Magnetization curves of an Ising model on the stuffed kagome lattice, with J₁, J₁′ and J₂′

The infinite stuffed kagome lattice consists of the integer points (x, y), of type A where x and y are both even and B elsewhere, with metric R² = x² + xy + y². Each site has a spin σ = ±1, and H = Σ J σᵢσⱼ, counting each pair once, with couplings labelled by symmetry class.

class | R² | example | pairs per site
1 | 1 | (0,0) to (1,0), A–B | 3/2
1′ | 1 | (1,0) to (0,1), B–B | 3/2
2′ | 3 | (−1,0) to (0,1), B–B | 3/2

Bound the least energy per site E₀ at each magnetization M from 0 to 1, for (J₁, J₁′, J₂′) = (10, 11, −1), (10, 9, −3), (5, 5, 1), (10, 9, 4) and (4, −1, 1).

With spatial averages M = ⟨σ⟩ and C = ⟨σᵢσⱼ⟩, the energy per site is E = (3/2)J₁C₁ + (3/2)J₁′C₁′ + (3/2)J₂′C₂′. An inequality that holds in every state of a small cluster can be averaged over all the cluster's symmetry images. That makes it a linear constraint on these moments in any configuration, periodic or not. Below, a, b, c, … are the values on a cluster's sites, in order, and brackets give the classes of their pairs. Coexisting domains of two structures attain the chord between their points (M, E). Kanamori's method proves a chord to be E₀ by writing E minus the chord as a sum of nonnegative terms. Overall M = (M_A + 3M_B)/4.

For (10, 11, −1), E = 15C₁ + (33/2)C₁′ − (3/2)C₂′. A search of periodic cells suggests these structures, with moments (M_A, M_B, C₁, C₁′, C₂′):
I: σ = +1 only where x − y ≡ 0 mod 3 (12-site √3×√3 cell); (−1/3, −1/3, −1/3, −1/3, 1); M = −1/3, E = −12
II: σ = −1 only where x − y ≡ 0 mod 3 (12-site √3×√3 cell); (1/3, 1/3, −1/3, −1/3, 1); M = 1/3, E = −12
III: σ = −1 only at (0,1), (3,1), (1,2), with periods (2,2), (−2,4) (12-site √3×√3 cell); (1, 1/3, 1/3, −1/3, 1); M = 1/2, E = −2
IV: σ = +1 everywhere; (1, 1, 1, 1, 1); M = 1, E = 30

On the equilateral triangle a (1,0), b (0,1), c (1,1) [types BBB; all pairs in class 1′], ⟨(a+b+c)²⟩ = 3 + 6C₁′ ≥ 1, as the sum is odd, so L₁ = 1 + 3C₁′ ≥ 0.
On the equilateral triangle a (0,0), b (1,0), c (0,1) [types ABB; ab, ac in class 1; bc in 1′], (a+b+c)² ≥ 1 gives L₂ = 1 + 2C₁ + C₁′ ≥ 0.
Chord I–II is exact, as E + 12 = 3L₁ + (15/2)L₂ + (3/2)(1 − C₂′) ≥ 0.
On (0,0), (1,0) [types AB; in class 1], L₃ = ⟨(1−a)(1−b)⟩ = 1 − M_A − M_B + C₁ ≥ 0.
On (1,0), (0,1) [types BB; in class 1′], L₄ = ⟨(1−a)(1−b)⟩ = 1 − 2M_B + C₁′ ≥ 0.
Chord II–III is exact, as E − (60M − 32) = (1/2)L₁ + 15L₃ + 15L₄ + (3/2)(1 − C₂′) ≥ 0.
Chord III–IV is exact, as E − (64M − 34) = 15L₃ + (33/2)L₄ + (1 − M_A) + (3/2)(1 − C₂′) ≥ 0.

So in a field, with energy E − hM, M = 1/3 for 0 < h < 60, M = 1/2 for 60 < h < 64 and M = 1 for h > 64. A linear program at fixed M also bounds E₀, starting from the range that the one-site moments leave each term alone (Fréchet's inequalities). The table gives its bound at the M of II and III as larger clusters are admitted, and the worst gap there, relative to the 46/3 by which II beats a random arrangement with the same M, which has E = 10/3.

M | 1/3 | 1/2 | gap
each term alone (Fréchet) | −38/3 | −2 | 4.3%
plus L on ≤ 3 sites | −12 | −2 | 0

For (10, 9, −3), E = 15C₁ + (27/2)C₁′ − (9/2)C₂′. The candidates are:
I: M = −1/3, E = −14
II: M = 1/3, E = −14
V: σ = −1 on type A and σ = +1 on type B; (−1, 1, −1, 1, 1); M = 1/2, E = −6
IV: M = 1, E = 24

Chord I–II is exact, as E + 14 = 2L₁ + (15/2)L₂ + (9/2)(1 − C₂′) ≥ 0.
Chord II–V is exact, as E − (48M − 30) = (3/2)L₂ + 12L₃ + 12L₄ + (9/2)(1 − C₂′) ≥ 0.
Chord V–IV is exact, as E − (60M − 36) = 15L₃ + (27/2)L₄ + 3(1 − M_B) + (9/2)(1 − C₂′) ≥ 0.
So M = 1/3 for 0 < h < 48, M = 1/2 for 48 < h < 60 and M = 1 for h > 60. At M = 1/3 the linear program's bound, with Fréchet's inequalities always kept, drops from −14 to −15 without L₂. No other single L matters there.

For (5, 5, 1), E = (15/2)C₁ + (15/2)C₁′ + (3/2)C₂′. The candidates are:
VI: σ = −1 only where x ≡ 0 mod 2 (4-site cell); (−1, 1/3, −1/3, −1/3, −1/3); M = 0, E = −11/2
II: M = 1/3, E = −7/2
VII: σ = −1 only at (1,0), with periods (2,0), (0,2) (4-site cell); (1, 1/3, 1/3, −1/3, −1/3); M = 1/2, E = −1/2
IV: M = 1, E = 33/2

On the rhombus a (0,0), b (1,0), c (−1,1), d (0,1) [types ABBB; ab, ac, ad in 1; bd, cd in 1′; bc in 2′], ⟨(a+b+c+d−1)²⟩ = 5 − 2M_A − 6M_B + 6C₁ + 4C₁′ + 2C₂′ ≥ 1, so L₅ = 2 − M_A − 3M_B + 3C₁ + 2C₁′ + C₂′ ≥ 0.
Chord VI–II is exact, as E − (6M − 11/2) = L₁ + (3/2)L₂ + (3/2)L₅ ≥ 0.
Chord II–VII is exact, as E − (18M − 19/2) = (1/2)L₁ + 3L₃ + 3L₄ + (3/2)L₅ ≥ 0.
On (−1,0), (0,1) [types BB; in class 2′], L₆ = ⟨(1−a)(1−b)⟩ = 1 − 2M_B + C₂′ ≥ 0.
Chord VII–IV is exact, as E − (34M − 35/2) = (15/2)L₃ + (15/2)L₄ + (3/2)L₆ + (1 − M_A) ≥ 0.
So M = 0 for 0 < h < 6, M = 1/3 for 6 < h < 18, M = 1/2 for 18 < h < 34 and M = 1 for h > 34. At M = 0 the linear program's bound drops from −11/2 to −15/2 without L₁, −41/6 without L₂ and −13/2 without L₅. No other single L matters there.

For (10, 9, 4), E = 15C₁ + (27/2)C₁′ + 6C₂′. The candidates are:
VI: M = 0, E = −23/2
VII: M = 1/2, E = −3/2
IV: M = 1, E = 69/2

On (1,−1), (−1,0), (0,1) [types BBB; all pairs in class 2′], (a+b+c)² ≥ 1 gives L₇ = 1 + 3C₂′ ≥ 0.
Chord VI–VII is exact, as E − (20M − 23/2) = (7/6)L₁ + 5L₅ + (1/3)L₇ ≥ 0.
Chord VII–IV is exact, as E − (72M − 75/2) = 15L₃ + (27/2)L₄ + 6L₆ + 3(1 − M_A) ≥ 0.
So M = 0 for 0 < h < 20, M = 1/2 for 20 < h < 72 and M = 1 for h > 72. At M = 0 the linear program's bound drops from −23/2 to −83/6 without L₁ and −73/6 without L₇. No other single L matters there.

For (4, −1, 1), E = 6C₁ − (3/2)C₁′ + (3/2)C₂′. The candidates are:
VIII: σ = +1 on type A and σ = −1 on type B; (1, −1, −1, 1, 1); M = −1/2, E = −6
V: M = 1/2, E = −6
IV: M = 1, E = 6

On (−1,0), (0,0), (0,1) [types BAB; ab, bc in 1; ac in 2′], (a+b+c)² ≥ 1 gives L₈ = 1 + 2C₁ + C₂′ ≥ 0.
Chord VIII–V is exact, as E + 6 = (3/2)L₈ + 3(1 + C₁) + (3/2)(1 − C₁′) ≥ 0.
Chord V–IV is exact, as E − (24M − 18) = 6L₃ + (3/2)L₆ + 9(1 − M_B) + (3/2)(1 − C₁′) ≥ 0.
So M = 1/2 for 0 < h < 24 and M = 1 for h > 24.

The searches whose results were kept took under 0.01 s, with candidate clusters and inequalities already listed.